Energy bounds for the spin-1 Ising–Heisenberg chain with period-doubling bonds

An infinite chain has spins Sₙ of length 1 (ħ = 1). A bond of type A adds 0.25 SᶻₙSᶻₙ₊₁ to H, and one of type B adds Sₙ·Sₙ₊₁. The letters are those of the infinite word that A → AB, B → AA generates. Bound the ground-state energy per site, e.

Bounds are rounded outwards (lower ones down, upper ones up). Gaps come from the printed bounds.

The word begins ABAAABABABAAABAAABAAABAB. The letter counts transform by [[1, 2], [1, 0]], with leading eigenvalue 2, so A and B have frequencies 2/3 and 1/3. Counting longer words in the substituted ones gives theirs likewise. Share each term equally among the windows of three spins that hold it. H is the sum of the windows' operators, so e is at least the mean of their lowest levels.

bonds | frequency | operator | lowest level
AA | 1/3 | 0.125 Sᶻ₁Sᶻ₂ + 0.125 Sᶻ₂Sᶻ₃ | −0.25
AB | 1/3 | 0.125 Sᶻ₁Sᶻ₂ + 0.5 S₂·S₃ | −1.0202
BA | 1/3 | 0.5 S₁·S₂ + 0.125 Sᶻ₂Sᶻ₃ | −1.0202

So e ≥ −0.7635.

On four spins equal shares give −0.7579. Shares may depend on the word, if they still add up along the chain. These optimized and rounded ones do better:

bonds | frequency | operator | lowest level
AAA | 1/6 | 0.25 Sᶻ₂Sᶻ₃ | −0.25
AAB | 1/6 | 0.25 Sᶻ₂Sᶻ₃ + 0.5 S₃·S₄ | −1.0743
ABA | 1/3 | 0 | 0
BAA | 1/6 | 0.5 S₁·S₂ + 0.25 Sᶻ₂Sᶻ₃ | −1.0743
BAB | 1/6 | 0.5 S₁·S₂ + 0.25 Sᶻ₂Sᶻ₃ + 0.5 S₃·S₄ | −2.0276

So e ≥ −0.7377.

On five spins equal shares give −0.7496. These optimized and rounded ones do better:

bonds | frequency | operator | lowest level
AAAB | 1/6 | 0.05 Sᶻ₂Sᶻ₃ + 0.1 Sᶻ₃Sᶻ₄ + 0.25 S₄·S₅ | −0.57466
AABA | 1/6 | 0.05 Sᶻ₁Sᶻ₂ + 0.1 Sᶻ₂Sᶻ₃ + 0.25 S₃·S₄ + 0.05 Sᶻ₄Sᶻ₅ | −0.60137
ABAA | 1/6 | 0.05 Sᶻ₁Sᶻ₂ + 0.25 S₂·S₃ + 0.1 Sᶻ₃Sᶻ₄ + 0.05 Sᶻ₄Sᶻ₅ | −0.60137
ABAB | 1/6 | 0.05 Sᶻ₁Sᶻ₂ + 0.4 S₂·S₃ + 0.1 Sᶻ₃Sᶻ₄ + 0.1 S₄·S₅ | −1.01444
BAAA | 1/6 | 0.25 S₁·S₂ + 0.1 Sᶻ₂Sᶻ₃ + 0.1 Sᶻ₃Sᶻ₄ | −0.62466
BABA | 1/6 | 0.1 S₁·S₂ + 0.05 Sᶻ₂Sᶻ₃ + 0.4 S₃·S₄ + 0.05 Sᶻ₄Sᶻ₅ | −1.00670

So e ≥ −0.7372.

From above, cut the chain into blocks in symmetrized ground states, so that cut bonds average to zero. For example, open blocks have ground energies −0.250 for A, −2.000 for B, −0.750 for AAA, −2.290 for AAB, −2.149 for ABA and −4.014 for BAB. Optimized cuts give e ≤ −0.708 for blocks of up to 2 spins, −0.716 for 4, −0.721 for 6, −0.724 for 8 and −0.725 for 10. With up to six, the main blocks are BAAAB (50% of the spins), AABAA (25%) and B (10%). After 10 substitutions A and B become blocks of 1024 and 1024 spins that tile the chain with the frequencies of A and B. On them, matrix-product states of bond dimension 16 have energies of at most −747.56 and −747.56, so the mean energy over the mean length gives e ≤ −0.7300.

In the optimized lower bounds below, each window may pass to the next any operator on their common spins, which can beat the shares printed above. A gap is the distance to −0.7300, as a fraction of |e| ≈ 0.7300.

spins | words | equal shares | gap | optimized | gap | time
3 | 3 | −0.7635 | 4.6% | −0.760 | 4.1% | 0.2 s
4 | 5 | −0.7579 | 3.8% | −0.7377 | 1.1% | 0.8 s
5 | 6 | −0.7496 | 2.7% | −0.7359 | 0.81% | 9 s

Hence −0.7359 ≤ e ≤ −0.7300. The lower bound comes from the optimized windows of five spins in this table, by a separate certificate that is not printed.